BC¹⁰⁺ at a bond length of 6, lowest δ state: bounding the electron's mean position along the axis from both sides by a moment bootstrap

An electron moves around two fixed nuclei on the z axis: A, of charge 6, at z = −3, and B, of charge 5, at z = 3. Its distances are a from A and b from B. E is the lowest level with angular momentum 2 about the z axis. In atomic units, without the constant Coulomb energy between A and B,
  H = −∇²/2 + V, with V = −6/a − 5/b.
Take it as known from a trial state that E ≤ −2.82006. The trial state's other means are not bounds, however. The task is to bound the electron's mean position along the axis in the exact state, without a basis set.

The configurations are |a − b| ≤ 6 ≤ a + b. Let c = (a² + b² − 36)/(2ab), the cosine of the angle between the directions to A and B. The lowest state is unique and has no nodes beyond those that its symmetry forces, so it is χ times a function of a and b, where χ = (x + iy)². As ∇²χ = 0, ∇²(χf) = χΔf, where Δf = ∇²f + 2∇χ·∇f/χ. Then
  |∇a|² = 1, |∇b|² = 1, ∇a·∇b = c, Δa = 6/a, Δb = 6/b.
The quantity to bound is the mean of O = a²/12 − b²/12. In the trial state, which comes from a large variational calculation, this mean is about −2.86 (computed).

Let ψ be the lowest state, ⟨X⟩ the mean of X with weight |ψ|², and g = ∇ ln(ψ/χ). For any function f, ⟨f(H − E)⟩ = 0, which after integrating by parts reads
  ⟨f|g|²/2 + f(V − E) − Δf/4⟩ = 0.
For any vector field Y, integrating by parts gives
  ⟨Y·g + div Y/2⟩ = 0,
where div includes the weight |χ|², so that div(h∇v) = ∇h·∇v + hΔv. Here Y and ∇f must stay bounded near the charges, have no jumps, and grow at most like a power, so that no boundary term is left. The bootstrap keeps a few of these identities, forgets that they come from a wave function, and allows any probability distribution of the configuration and of g that satisfies them. The bound is the most extreme mean of any allowed distribution. An identity that this distribution already satisfies can't improve it alone. One that it violates may not either, if other distributions tie with it. To prove a bound, add the identities with multipliers, so that f and Y become sums. Completing the square in g gives
  ⟨f(V − E) − Δf/4 + div Y/2 − |Y|²/(2f)⟩ ≤ 0, provided that f ≥ 0.
As f ≥ 0, this stays true with E raised to −2.82006. Call the function in these brackets U. Then if O + U ≥ C everywhere, ⟨O⟩ ≥ C, and if O − U ≤ C everywhere, ⟨O⟩ ≤ C. “Proved” means that this was verified rigorously for all configurations by Bernstein subdivision. Proved bounds are rounded outwards. Limits are for ε → 0⁺, and a vanishing probability can still add to a mean that is large there. The distributions are rounded, so they meet even the kept identities only to within about 3% of their terms.

Each round scans a list of 27 simple identities for single additions, taking each f with its matching Y. It also looks for groups, by adding all the identities up to some degree and, if they gain, dropping the least useful in turn. It sets aside additions that gain too little, are numerically doubtful, or would bring more than 6 new identities or 14 in all. Of the rest it keeps the one with the largest estimate of ln(old gap/new gap)/(n + 1), even if another has a better bound. Here n is the number of identities added, and the gap is to the trial state's mean of O. Any other additions shown are picked afterwards, and only if their bounds are worse and don't nearly tie. The tests on the distributions also come afterwards, and play no part in the choice.

First the lower bound. Start with (1), (2) and (3):
  (1) f = 1: ⟨|g|²⟩/2 − 6⟨1/a⟩ − 5⟨1/b⟩ − E = 0.
  (2) Y = ∇a: ⟨∇a·g⟩ + 3⟨1/a⟩ = 0.
  (3) Y = ∇b: ⟨∇b·g⟩ + 3⟨1/b⟩ = 0.
No bound is found with these alone, so the search first adds (4) and (5):
  (4) f = b: ⟨b|g|²⟩/2 − 3⟨1/b⟩/2 − 5 − 6⟨b/a⟩ − E⟨b⟩ = 0.
  (5) Y = b∇a: ⟨b∇a·g⟩ + 3⟨b/a⟩ + ⟨c⟩/2 = 0.
With f = 1.334b and Y = (2.7b − 0.17)∇a + 0.78∇b, ⟨O⟩ ≥ −3.18 is proved.

Round 1. Some of the candidate identities:
  (6) f = a: ⟨a|g|²⟩/2 − 3⟨1/a⟩/2 − 6 − 5⟨a/b⟩ − E⟨a⟩ = 0.
  (7) Y = a∇a: ⟨a∇a·g⟩ + 7/2 = 0.
  (8) Y = a∇b: ⟨a∇b·g⟩ + 3⟨a/b⟩ + ⟨c⟩/2 = 0.
  (9) Y = b∇b: ⟨b∇b·g⟩ + 7/2 = 0.
  (10) f = ab: ⟨ab|g|²⟩/2 − 3⟨a/b⟩/2 − 3⟨b/a⟩/2 − 5⟨a⟩ − 6⟨b⟩ − ⟨c⟩/2 − E⟨ab⟩ = 0.
  (11) Y = ab∇a: ⟨ab∇a·g⟩ + 7⟨b⟩/2 + ⟨ac⟩/2 = 0.
  (12) Y = ab∇b: ⟨ab∇b·g⟩ + 7⟨a⟩/2 + ⟨bc⟩/2 = 0.
Adding identities to those kept so far would give (computed):
  (6), (7) and (8): ⟨O⟩ ≥ −2.96
  (9): ⟨O⟩ ≥ −2.95
  (7): ⟨O⟩ ≥ −3.16
  (10), (11) and (12): ⟨O⟩ ≥ −3.00
Keep (9). With f = 0.003 + 1.841b and Y = (3.9b − 1.18)∇a + (1.636 − 0.05b)∇b, ⟨O⟩ ≥ −2.953 is proved.
The allowed distribution with the smallest ⟨O⟩ is about this one (computed), which no wave function has:
  probability 0.898 at a = 1.45, b = 6.04 (on the side of A), with g = −2.01∇a − 0.12∇b
  probability 0.082 at a = 1.7, b = 7.7 (on the axis, on the side of A), with g = −2.03∇a − 0.088∇b
  probability 0.017 at a = 3, b = 3 (between A and B, in the midplane), with g = −1.9∇a − 0.27∇b
  probability 0.003 at a = 5.75, b = 0.25 (between A and B, on the side of B), with g = 0.44∇a − 3.5∇b

Round 2. Some of the candidate identities, tested on this distribution with E = −2.82006:
  (7) as above.
    Here the left side is −2.95 + 3.50 ≈ 0.55.
  (8) as above.
    Here the left side is −0.822 + 0.959 + 0.097 ≈ 0.234.
Adding identities to those kept so far would give (computed):
  (7): ⟨O⟩ ≥ −2.912
  (8): ⟨O⟩ ≥ −2.925
Keep (7). With f = 1.846b and Y = (−1.248 + 0.1a + 3.9b)∇a + (1.771 − 0.07b)∇b, ⟨O⟩ ≥ −2.913 is proved.
The allowed distribution with the smallest ⟨O⟩ is about this one (computed), which no wave function has:
  probability 0.941 at a = 1.56, b = 6.12 (on the side of A), with g = −2.02∇a − 0.12∇b
  probability 0.038 at a = 3.9, b = 2.7 (on the side of B), with g = −1.94∇a − 0.32∇b
  probability 0.021 at a = 6, b = 12 (on the axis, on the side of A), with g = −2.08∇a − 0.042∇b
  probability 0.059ε at a = ε, b = 6 + ε (at A), with g = −2∇a − 0.12∇b

Round 3. Some of the candidate identities, tested on this distribution with E = −2.82006:
  (8) as above.
    Here the left side is −0.910 + 0.916 + 0.094 ≈ 0.100.
  (6) as above.
    Here the left side is 3.59 − 1.01 − 6.00 − 1.53 + 4.91 ≈ −0.04.
  (10) as above.
    Here the left side is 22.9 − 0.5 − 6.2 − 8.7 − 36.7 − 0.09 + 30.7 ≈ 1.4.
  (11) as above.
    Here the left side is −22.3 + 21.4 + 0.2 ≈ −0.7.
  (12) as above.
    Here the left side is −7.61 + 6.10 + 0.68 ≈ −0.83.
  (13) Y = a²∇b: ⟨a²∇b·g⟩ + 3⟨a²/b⟩ + ⟨ac⟩ = 0.
    Here the left side is −2.29 + 1.95 + 0.33 ≈ −0.01.
Adding identities to those kept so far would give (computed):
  (8): ⟨O⟩ ≥ −2.908
  (6), (8), (10), (11), (12) and (13): ⟨O⟩ ≥ −2.865
  (6) and (8): ⟨O⟩ ≥ −2.908
Keep (6), (8), (10), (11), (12) and (13). Leaving one of them out would give, for example (computed):
  (6), (8), (10), (11) and (13) alone: ⟨O⟩ ≥ −2.896
  (6), (8), (10), (11) and (12) alone: ⟨O⟩ ≥ −2.878
With f = 10.8862 − 1.75a + 1.9583b + 0.174ab and Y = (19.14 − 3.81a + 4.3b + 0.4ab)∇a + (1.949 + 1.15a − 0.033b − 0.05a² − 0.064ab)∇b, ⟨O⟩ ≥ −2.865 is proved.
One more round was tried, but did not end in a better proved bound.

Now the upper bound. Start with (1), (2) and (3).
No bound is found with these alone, so the search first adds (14), (15) and (16):
  (14) f = a³: ⟨a³|g|²⟩/2 − 6⟨a⟩ − 5⟨a³/b⟩ − 6⟨a²⟩ − E⟨a³⟩ = 0.
  (15) Y = a³∇a: ⟨a³∇a·g⟩ + 9⟨a²⟩/2 = 0.
  (16) Y = a³∇b: ⟨a³∇b·g⟩ + 3⟨a³/b⟩ + 3⟨a²c⟩/2 = 0.
With f = 4.64 + 0.053a³ and Y = (9.4 − 0.004a³)∇a + (1 + 0.12a³)∇b, ⟨O⟩ ≤ −2.31 is proved.
The allowed distribution with the largest ⟨O⟩ is about this one (computed), which no wave function has:
  probability 0.832 at a = 1.99, b = 5.5 (on the side of A), with g = −1.85∇a − 0.38∇b
  probability 0.15 at a = 0.72, b = 6.72 (on the axis, on the side of A), with g = −2.02∇a − 0.22∇b
  probability 0.018 at a = 6.7, b = 4.4 (on the side of B), with g = −0.4∇a − 1.8∇b
  probability 0.0076ε at a = 6 + ε, b = ε (at B), with g = −0.531∇a − 1.67∇b

Round 1. Some of the candidate identities, tested on this distribution with E = −2.82006:
  (8) as above.
    Here the left side is −0.86 + 1.17 + 0.05 ≈ 0.36.
  (7) as above.
    Here the left side is −3.41 + 3.50 ≈ 0.09.
Adding identities to those kept so far would give (computed):
  (8): ⟨O⟩ ≤ −2.44
  (7): no gain (meaning under about 1% of what is left to gain)
Keep (8). With f = 6.75 + 0.053a³ and Y = (13.5 − 0.02a³)∇a + (0.29 + 0.7a + 0.12a³)∇b, ⟨O⟩ ≤ −2.43 is proved.
The allowed distribution with the largest ⟨O⟩ is about this one (computed), which no wave function has:
  probability 0.796 at a = 1.77, b = 5.78 (on the side of A), with g = −1.9∇a − 0.31∇b
  probability 0.16 at a = 2.3, b = 6.7 (on the side of A), with g = −1.79∇a − 0.45∇b
  probability 0.041 at a = 6.3, b = 4.2 (on the side of B), with g = −0.42∇a − 1.74∇b
  probability 0.003 at a = 5.85, b = 0.15 (between A and B, on the side of B), with g = −0.547∇a − 1.64∇b
  probability 0.1ε at a = ε, b = 6 + ε (at A), with g = −2∇a − 0.043∇b

Round 2. Some of the candidate identities, tested on this distribution with E = −2.82006:
  (5) as above.
    Here the left side is −11.1 + 11.1 + 0.05 ≈ 0.05.
  (9) as above.
    Here the left side is −3.35 + 3.50 ≈ 0.15.
  (17) f = b²: ⟨b²|g|²⟩/2 − 7/2 − 6⟨b²/a⟩ − 5⟨b⟩ − E⟨b²⟩ = 0.
    Here the left side is 66 − 4 − 131 − 29 + 97 ≈ −1.
  (18) Y = b²∇a: ⟨b²∇a·g⟩ + 3⟨b²/a⟩ + ⟨bc⟩ = 0.
    Here the left side is −65.9 + 65.6 + 0.7 ≈ 0.4.
  (10) as above.
    Here the left side is 22.4 − 0.7 − 5.5 − 10.3 − 35.1 − 0.05 + 33.0 ≈ 3.8.
  (19) f = a²: ⟨a²|g|²⟩/2 − 7/2 − 5⟨a²/b⟩ − 6⟨a⟩ − E⟨a²⟩ = 0.
    Here the left side is 9.6 − 3.5 − 8.1 − 12.3 + 14.3 ≈ 0.0.
  (6) as above.
    Here the left side is 3.90 − 0.94 − 6.00 − 2.39 + 5.79 ≈ 0.36.
  (7) as above.
    Here the left side is −3.69 + 3.50 ≈ −0.19.
  (4) as above.
    Here the left side is 11.1 − 0.3 − 5.0 − 22.2 + 16.5 ≈ 0.1.
Adding identities to those kept so far would give (computed):
  (5), (9), (10), (17), (18) and (19): ⟨O⟩ ≤ −2.69
  (6) and (7): ⟨O⟩ ≤ −2.46
  (9): no gain
  (4), (5) and (9): ⟨O⟩ ≤ −2.50
Keep (5), (9), (10), (17), (18) and (19). Leaving one of them out would give, for example (computed):
  (5), (9), (10), (17) and (18) alone: ⟨O⟩ ≤ −2.47
  (5), (9), (17), (18) and (19) alone: ⟨O⟩ ≤ −2.46
With f = 12.113 − 0.5a² + 0.157ab − 0.14b² + 0.1139a³ and Y = (11.8 + 2.96b − 0.4b² − 0.02a³)∇a + (4.32 − 0.65a − 0.48b + 0.154a³)∇b, ⟨O⟩ ≤ −2.686 is proved.
One more round was tried, but did not end in a better proved bound.

Together, −2.865 ≤ ⟨O⟩ ≤ −2.686.